The vertical singlet–triplet gap of SiAs⁻, by partitioning

SiAs⁻ has a bond of 2.11 Å, with z pointing from Si to As. Ĥ is the Coulomb Hamiltonian of 10 electrons (38 more are frozen) in 8 orbitals: 10σ² 11σ² 12σ² 5π⁴ of Hartree–Fock (RHF) in aug-cc-pVDZ, and the 3 virtual combinations closest to the STO-3G space. Its rounded integrals define a finite-basis problem, not the continuum one. Energies are in mEh, with totals counted from E(RHF) = −2523.119 Eh. The Fock levels are 10σ −571 (69% on As), 11σ −309 (59% on Si), 12σ −126 (52% on Si), 5π −101 (67% on As), 6π 349 (67% on Si) and 13σ 620 (57% on Si). Percentages are uncertified weights of orbitals on atoms and, below, of vectors in excitations i → a of the RHF determinant (only the largest are listed). The active orbitals are then relaxed to minimize the mean energy of the two states below (CASSCF), and keep their names.

Bound G = E(triplet) − E(singlet) between the lowest states of each spin in these orbitals (labels in C₂v), from growing sets of perturbatively selected configurations. Bounds are rounded outwards. Widths are taken from the printed bounds; other table entries, intermediate steps and diagnostics use unrounded values.

As an exception, the bounds on G come from the printed bounds on the two energies. The Ritz bound U is rounded up.

Each set starts from the heaviest configuration in its spin's lowest state, as found by an untimed diagonalization. The kept configurations give a Ritz bound U, with residual r. Replacing Ĥ's block among the others by anything smaller gives a lower bound, as a small Schur complement. Two choices are a flat floor q, and a scaled diagonal U + κ(D − U), with D each configuration's mean energy. The best q and κ are found from that whole block, and proved by Cholesky factorizations. For small r, the scaled bound is usually about U − e₂/κ, where e₂ = Σr²/(D − U) is the second-order correction.

The singlet (328 ¹A₁ states) starts from RHF's occupations. Its largest second-order terms are 65.9 (5π² → 6π²), 28.5 (12σ 5π → 6π 13σ) and 6.50 (11σ² → 6π²). With a residual norm of 240.00 and q = 72, the flat bound is 37.42 − √(34.58² + 240.00²) ≈ −205.1.
kept | ms | U | ‖r‖ | q | flat bound | e₂ | κ | scaled bound | state that limits κ
1 | 38 | 2.9 | 240 | 72 | −205.1 | 120 | 0.27 | −175.4 | 90% 5π → 6π
4 | 38 | −27.8 | 185 | 74 | −172.5 | 50.9 | 0.35 | −130.6 | 88% 5π → 6π
12 | 31 | −51.7 | 138 | 124 | −147.5 | 20.4 | 0.48 | −97.6 | 64% 5π → 6π
33 | 37 | −65.0 | 76.7 | 238 | −86.9 | 5.33 | 0.64 | −73.9 | 16% 11σ 12σ 5π → 6π³
76 | 53 | −68.8 | 46.9 | 418 | −73.9 | 1.60 | 0.67 | −71.4 | 50% 5π³ → 6π³
148 | 60 | −70.05 | 21.9 | 652 | −70.78 | 0.294 | 0.73 | −70.49 | 18% 10σ 12σ 5π² → 6π⁴
With 76 kept, the scaled bound is 1.1 under the uncertified −70.350, and the flat one 3.5.

The triplet (360 ³A₁ states) starts from 5π → 6π. Left outside is a state that is 94% 5π → 6π, too low for a useful κ. With a residual norm of 177.57 and q = 29, the flat bound is 49.97 − √(20.97² + 177.57²) ≈ −128.9.
kept | ms | U | ‖r‖ | q | flat bound | e₂ | κ | scaled bound | state that limits κ
1 | 20 | 71.0 | 178 | 29 | −128.9 | – | – | – | 94% 5π → 6π
12 | 36 | 41.6 | 137 | 165 | −52.4 | 25.5 | 0.50 | −7.6 | 92% 5π² → 6π²
13 | 37 | 36.2 | 131 | 165 | −46.0 | 20.5 | 0.50 | −1.4 | 92% 5π² → 6π²
37 | 43 | 26.6 | 102 | 167 | −29.8 | 10.6 | 0.54 | 7.1 | 93% 5π² → 6π²
79 | 53 | 17.9 | 48.3 | 171 | −6.6 | 2.01 | 0.58 | 14.1 | 95% 5π² → 6π²
162 | 70 | 16.27 | 27.2 | 557 | 14.79 | 0.509 | 0.73 | 15.54 | 31% 10σ 12σ → 6π²
With 79 kept, the scaled bound is 1.6 under the uncertified 15.743, and the flat one 22. Plain U − e₂ is no bound: with 12 kept it gives 16.1, above that 15.743. Ignoring the signs outside the kept 79, as Gershgorin's discs do, would cut κ from 0.58 to 0.05.

Factorizations show that no other symmetry of either spin in this space falls below its bound. Row by row, with the better lower bound, G lies in [−131.8, 246.4], [20.2, 172.2], [50.3, 133.8], [72.1, 100.5], [82.9, 89.3] and [85.59, 86.76]. The last is [2.329, 2.361] eV, with a width of 1.4% of the uncertified |G| = 86.09 mEh. In this space the singlet is lower, as row 2 is the first to show.

Varying Si–As, with new orbitals and about 45% kept:
Si–As | singlet | energy | triplet | energy | G
1.80 Å | ¹A₁, 93% RHF's occupations | [12.26, 12.58] | ³A₁, 95% 5π → 6π | [142.30, 142.76] | [129.72, 130.50]
2.11 Å | ¹A₁, 89% RHF's occupations | [−70.49, −70.05] | ³A₁, 93% 5π → 6π | [15.54, 16.27] | [85.59, 86.76]
2.50 Å | ¹A₁, 80% RHF's occupations | [−49.46, −48.72] | ³A₁, 87% 5π → 6π | [−3.3, −2.0] | [45.42, 47.46]
2.80 Å | ¹A₁, 67% RHF's occupations | [−15.2, −14.0] | ³A₁, 78% 5π → 6π | [10.9, 12.2] | [24.9, 27.4]
3.40 Å | ¹A₁, 25% 12σ 5π² → 6π² 13σ | [25.4, 40.1] | ³A₁, 33% 12σ 5π² → 6π² 13σ | [41.76, 42.54] | [1.66, 17.14]

So G falls at each step from 1.80 Å to 3.40 Å.